Jaynes–Cummings–Hubbard model on the simple orthorhombic lattice at filling 1

Each site of the infinite simple orthorhombic lattice holds any number of photons a, and one two-level atom with lowering operator σ, so that n = a†a + σ†σ counts excitations. A site has 2 a-axis bonds, 2 b-axis bonds and 2 c-axis bonds.
H = −Σ_a-axis K_ij − 2 Σ_b-axis K_ij − 3 Σ_c-axis K_ij + Σ u_i, with K_ij = a_i†a_j + h.c. and u = 30σ†σ − 60(a†σ + σ†a).
Bound e, the lowest energy per site at mean density ⟨n⟩ = 1.

Bounds and percentage ranges are rounded outwards (lower ends down, upper ends up), and the tail's coefficients down. Gaps and other percentages come from the printed numbers.

Anderson's bound writes H as a sum of overlapping cluster Hamiltonians h, each at least its lowest level. A chemical potential handles the density: replacing u by v = u + 40n shifts e by 40. Each h conserves N = Σ n, so small N can be diagonalized (levels at or near the minimum are rounded down, to certified floors). For the tail of large N, h is bounded by a sum of one-site floors, since ±K_ij ≤ n_i + n_j, and a tangent to the lower polariton, 15 − √(225 + 3600n), gives u ≥ −2888/91 − (1800/91)n.
An a-axis bond has h = −K₁₂ + (1/12)(v₁ + v₂). On |σ, σ⟩, |a, σ⟩, |a, a⟩, |aσ, 0⟩, |a², 0⟩ (symmetrized) it is [35/3, −5√2, 0, 0, 0; −5√2, 55/6, −5√2, −1, 0; 0, −5√2, 20/3, 0, −2; 0, −1, 0, 55/6, −5√2; 0, 0, −2, −5√2, 20/3]. For N = 0…4 the lowest levels are 0, −1.214, −1.9034, −1.797, −1.346. For whole n the floor is (187/273)n − 722/273 ≥ 0.68n − 722/273 on each end, so h ≥ 0.68N − 5.2894, which is at least −1.8894 from N = 5 on.
A b-axis bond has 2 times the h of an a-axis bond.
A c-axis bond has 3 times the h of an a-axis bond.
So e ≥ −40 − 1.9034 − 3.8068 − 5.7102 ≥ −51.421.

Trial states bound e from above. The best Gutzwiller product of one-site states that was found has probabilities P(0), P(1), … ≈ 0.186, 0.644, 0.155, 0.014, 0.001, <0.001, … with |⟨a⟩| = 0.76 and |⟨σ⟩| = 0.39. From its unrounded amplitudes, on-site energy −42.4745 and hopping −6.9228 give e ≤ −49.397. Products of clusters of 2 sites, holding 1/2 of the c-axis bonds, give −49.442. Those of 3 sites, holding 2/3 of the c-axis bonds, give −49.459.

In the table, a cluster's bonds first have equal weights within a class, each with its share of its ends. Then each u, n and bond gets its own weight. The chemical potential is optimized for every entry. Sectors up to the listed N are certified one by one, on symmetric states, which hold the lowest level by Perron–Frobenius. Gaps from the reweighted bounds to −49.459 are relative to T = 6.89, the size of the hopping energy in the cluster product.
clusters | sites | N ≤ | states in the largest sector | e ≥ (equal) | e ≥ (reweighted) | gap | seconds
bonds | 2, 2, 2 | 18 | 37 | −51.421 | −51.421 | 28% | 0.3
pairs of adjacent bonds of one class | 3, 3, 3 | 10 | 211 | −50.749 | −50.695 | 18% | 1
4-rings | 4, 4, 4 | 12 | 1186 | −50.483 | −50.412 | 14% | 2

Once averaged over the lattice's symmetries, a state has the same ⟨n⟩, ⟨u⟩ and ⟨K⟩ throughout each class, and reweighting exploits that. The optimum of the equally weighted 4-rings has these uncertified averages (leaving out a cluster whose bonds' best weights are nearly 0, where any missing share lies):
part | averages | its best share of the class's u or K
α: 4 sites of degree 2 | ⟨n⟩ = 1.00, ⟨u⟩ = −43.77 | 0.33
2 a-axis bonds α–α | ⟨K⟩ = 0.97 | 0.99
2 c-axis bonds α–α | ⟨K⟩ = 1.19 | 0.33
β: 4 sites of degree 2 | ⟨n⟩ = 1.00, ⟨u⟩ = −43.62 | 0.67
2 b-axis bonds β–β | ⟨K⟩ = 1.10 | 1.00
2 c-axis bonds β–β | ⟨K⟩ = 1.17 | 0.67
After reweighting, ⟨u⟩ = −43.55 on sites, ⟨K⟩ = 1.14 on a-axis bonds, ⟨K⟩ = 1.14 on c-axis bonds and ⟨K⟩ = 1.14 on b-axis bonds. Leaving the weights of n, of u or of the bonds unoptimized gives −50.468, −50.478 or −50.482. With all weights free, also making equivalent sites agree on every P(n) up to n = 4 adds nothing visible. Thus −50.412 ≤ e ≤ −49.459, and the Gutzwiller bound is too high by 0.89% to 15% of T.

With the hopping scaled by s, using reweighted 4-rings:
s | e ≥ | Gutzwiller e ≤
1/4 | −47.047 | −46.846
1/2 | −47.698 | −46.885
3/4 | −48.849 | −47.835
5/4 | −52.236 | −51.238
3/2 | −54.218 | −53.239
2 | −58.464 | −57.524
As e is concave in s, the true hopping energy at s = 1 is at least (−58.464 + 49.459)/1 = −9.005 and at most (−49.459 + 47.698)/0.5 = −3.522.